A Delsarte–Yudin test of the 5-element subsets of 11 objects as a ground state of −r on S⁹

N = 462 classical particles lie on the unit sphere in ℝ¹⁰, and r is the chord between two. The energy E sums −r over all 106491 pairs, and E₀ is its minimum. The candidate is the vectors in ℝ¹¹ with 5 entries 6 and 6 entries −5, normalized, in the hyperplane of zero sum.

Bounds are rounded outwards (lower ones down, upper ones up). Unlike other decimals, differences from a bound (also as percentages) use its printed value.

Each has squared length 330. Moving j of the positive entries, in C(5, j) C(6, j) ways, lowers the dot product by 121j, so the inner product of the unit vectors is 1 − (11/30)j.

With t = x·y = 1 − r²/2, a pair has f(t) = −(2 − 2t)^(1/2). The zonal polynomials of S⁹ are P₁ = t, P₂ = (10t² − 1)/9, P₃ = (4t³ − t)/3, P₄ = (56t⁴ − 24t² + 1)/33, P₅ = (224t⁵ − 140t³ + 15t)/99, P₆ = (1344t⁶ − 1120t⁴ + 210t² − 5)/429, P₇ = (1920t⁷ − 2016t⁵ + 560t³ − 35t)/429, … Decimals are calculated from unrounded values, and then rounded.
t | partners n | f | P₂ | P₃ | P₄ | P₅
−5/6 | 6 | −1.9148542 | 107/162 | −40/81 | 167/486 | −475/2187
−7/15 | 75 | −1.7126977 | 53/405 | 203/10125 | −7229/151875 | 0.022934
−1/10 | 200 | −1.4832397 | −1/10 | 4/125 | 29/1250 | −43/3125
4/15 | 150 | −1.2110601 | −13/405 | −644/10125 | −1949/151875 | 0.016639
19/30 | 30 | −0.85634884 | 271/810 | 1292/10125 | 3527/303750 | −0.032730
So E/N = ½ Σ n f = −321.96944. The candidate's structure factors S_k = 1 + Σ n P_k are S₁ = 0, S₂ = 0, S₃ = 154/675, S₄ = 8624/3375, S₅ = 81466/455625, S₆ = 1.2356, S₇ = 0.26484, S₈ = 1.0469, so it's a 2-design. Any configuration's S_k are sums of squares, and for h = Σ c_k P_k,
2E/N = 462c₀ − h(1) + Σ n (f − h) + Σ_(k≥1) c_k S_k.
A bound needs h ≤ f and c₁, c₂, … ≥ 0.

In an ideal 7-design, the 461 partners would have Σt = −1, Σt² = 226/5, Σt³ = −1, Σt⁴ = 211/20, Σt⁵ = −1, Σt⁶ = 25/8, Σt⁷ = −1. Gauss quadrature puts them at the roots of 476t⁴ + 420t³ − 114t² − 90t + 1, that is at −0.9157, −0.4464, 0.011, 0.4687, with weights 2.06, 108.49, 251.11, 99.33. Let h touch f nearby. The divided differences of f at −6/7, −6/7, −3/7, −3/7, 0, 0, 1/2, 1/2 start, order by order, with −1.9272482, 0.51887452, 0.079297892, 0.025936437, 0.013774779, 0.008674646, 0.0097852482, 0.012581426.
Newton's products expand as
t + 6/7 = 6/7 + P₁
(t + 6/7)² = 409/490 + (12/7) P₁ + (9/10) P₂
(t + 6/7)²(t + 3/7) = 363/686 + (337/196) P₁ + (27/14) P₂ + (3/4) P₃
(t + 6/7)²(t + 3/7)² = 38293/96040 + (1089/686) P₁ + (621/245) P₂ + (27/14) P₃ + (33/56) P₄
(t + 6/7)²(t + 3/7)²t = 1089/6860 + (15773/19208) P₁ + (3159/1715) P₂ + (3543/1568) P₃ + (297/196) P₄ + (99/224) P₅
(t + 6/7)²(t + 3/7)²t² = 15773/192080 + (639/1372) P₁ + (939843/768320) P₂ + (10503/5488) P₃ + (10417/5488) P₄ + (891/784) P₅ + (143/448) P₆
(t + 6/7)²(t + 3/7)²t²(t − 1/2) = 2119/384160 + (16325/307328) P₁ + (334449/1536640) P₂ + (165035/307328) P₃ + (66869/76832) P₄ + (208791/219520) P₅ + (4147/6272) P₆ + (143/640) P₇
So h = −1.3948425 + 0.73362459 P₁ + 0.18698986 P₂ + 0.091102257 P₃ + 0.05078577 P₄ + 0.02692113 P₅ + 0.011442162 P₆ + 0.0028111623 P₇. The slack f − h = (t + 6/7)²(t + 3/7)²t²(t − 1/2)² f⁽⁸⁾(ξ)/40320 is nonnegative, like every derivative of f. Hence E₀/N ≥ (462c₀ − h(1))/2 ≈ (462 × (−1.3948425) − (−0.2911656))/2, and
−322.0631 ≤ E₀/N ≤ −321.9694.

These bounds differ by 0.0937, which is 20% of the 0.474 saved over random positions. Of the slack, under 0.1% comes from t = −5/6, under 0.1% from t = −7/15, 0.2% from t = −1/10, 2.5% from t = 4/15, 6.3% from t = 19/30, 11.1% from S₃, 69.3% from S₄, 2.6% from S₅, 7.6% from S₆ and 0.4% from S₇.

Lower degrees give −326.4 (degree 1, contacts at −0.002), −323.5 (degree 2, contacts at −1, 0.096), −322.26 (degree 3, contacts at −0.323, 0.303), −322.14 (degree 4, contacts at −1, −0.23, 0.363), −322.070 (degree 5, contacts at −0.522, −0.04, 0.449) and −322.064 (degree 6).